Casimir inequalities for a spin-½ Heisenberg strip with four sites, one square and one pendant spin per cell

Each cell n ∈ ℤ has spins aₙ, bₙ, cₙ and dₙ of length ½ (ħ = 1), and

H = Σₙ [aₙ·bₙ + aₙ·cₙ + aₙ·dₙ + cₙ·aₙ₊₁ + dₙ·aₙ₊₁].

Bound the ground-state energy per cell, e, in exact rationals by adding angular momenta.

Bounds and percentage ranges are rounded outwards (lower ends down, upper ends up), but a fraction's decimal after ≈ is rounded to the nearest. The gap and percentages come from the printed bounds.

Averaged over n, let x = ⟨aₙ·bₙ⟩ and y = ⟨aₙ·cₙ + aₙ·dₙ + cₙ·aₙ₊₁ + dₙ·aₙ₊₁⟩/4, so that e = x + 4y. A block here is two groups of spins, with one coupling inside each and one between them. The pairs in a group of total length A add up to [A(A + 1) − Σs(s + 1)]/2, and groups of lengths A ≥ B have a scalar product in [−B(A + 1), AB]. A block's lowest level, averaged over its images under the lattice's symmetries, is a linear inequality on the means, and a linear program combines these.

Single bonds give x ≥ −3/4 and y ≥ −3/4, so e ≥ −3/4 − 3 = −15/4 = −3.75.

Blocks of three spins:
- a₁·(b₁ + c₁) ≥ −½×(1 + 1), so x + y ≥ −1 (the last optimum had −3/2).
- a₂·(c₁ + d₁) ≥ −½×(1 + 1), so y ≥ −1/2 (was −3/4).
Then e = (x + y) + 3y ≥ −1 − 3/2 = −5/2 = −2.5. An optimal point is x = −1/2, y = −1/2.

Blocks of four spins:
- a₁·(b₁ + c₁ + d₁) ≥ −½×(3/2 + 1), so x + 2y ≥ −5/4 (was −3/2).
- a₂·(c₁ + d₁ + c₂) ≥ −½×(3/2 + 1), so y ≥ −5/12 (was −1/2).
Then e = (x + 2y) + 2y ≥ −5/4 − 5/6 = −25/12 ≈ −2.0833. An optimal point is x = −5/12, y = −5/12.

Blocks of five spins:
- a₂·(c₁ + d₁ + b₂ + c₂) ≥ −½×(2 + 1), so x + 3y ≥ −3/2 (was −5/3).
- a₂·(c₁ + d₁ + c₂ + d₂) ≥ −½×(2 + 1), so y ≥ −3/8 (was −5/12).
Then e = (x + 3y) + y ≥ −3/2 − 3/8 = −15/8 = −1.875. An optimal point is x = −3/8, y = −3/8.

Blocks of six spins:
- a₂·(c₁ + d₁ + b₂ + c₂ + d₂) ≥ −½×(5/2 + 1), so x + 4y ≥ −7/4 (was −15/8).
Then e = (x + 4y) ≥ −7/4 = −1.75. An optimal point is x = −3/4, y = −1/4.

All two-group blocks of up to six among seven consecutive spins (ordered a₁, b₁, c₁, d₁, a₂, …), with 11 unknowns, stay at −7/4.

From above, take products of blocks in which two groups at full length are coupled to their least total spin. The projection theorem gives the moments, and a bond between blocks has their product. Periods of 1 and 2 cells were searched.
- Single spins, repeated every cell: point a₁ up and b₁, c₁, d₁ down. Then x = −1/4 and y = −1/4, so e ≤ −5/4 = −1.25.
- Pairs: nothing lower was found.
- Up to five spins, repeated every cell: couple b₁ + c₁ + d₁ (spin 3/2) with a₁ to total spin 1, pointing up, so that, for example, ⟨a₁·b₁⟩ = −5/12, ⟨bᶻ₁⟩ = 5/12 and ⟨aᶻ₁⟩ = −1/4. Then x = −5/12 and y = (−2×5/48 − 2×5/12)/4 = −25/96, so e ≤ −35/24 ≈ −1.4583.

Numerically, locally translation-invariant density matrices on 11 spins certify e ≥ −1.7169 (0.8 s for the best cluster tried), and a matrix-product state of bond dimension 32 certifies e ≤ −1.7135 (0.6 s). The gap between the rational bounds −7/4 and −35/24 is 0.292, about 17% of |e| ≈ 1.7135. By the numerical bounds, the rational lower bound's own error is 11 to 13% of that gap.

The matrix-product state has x = −0.368 and y = −0.337 (uncertified).

With coupling J on the y bonds, e = x + 4Jy. The inequalities above give:

J | optimal x, y | e ≥
0 to 1 | −3/4, −1/4 | −3/4 − J
1 to 4 | −1/4, −3/8 | −1/4 − (3/2)J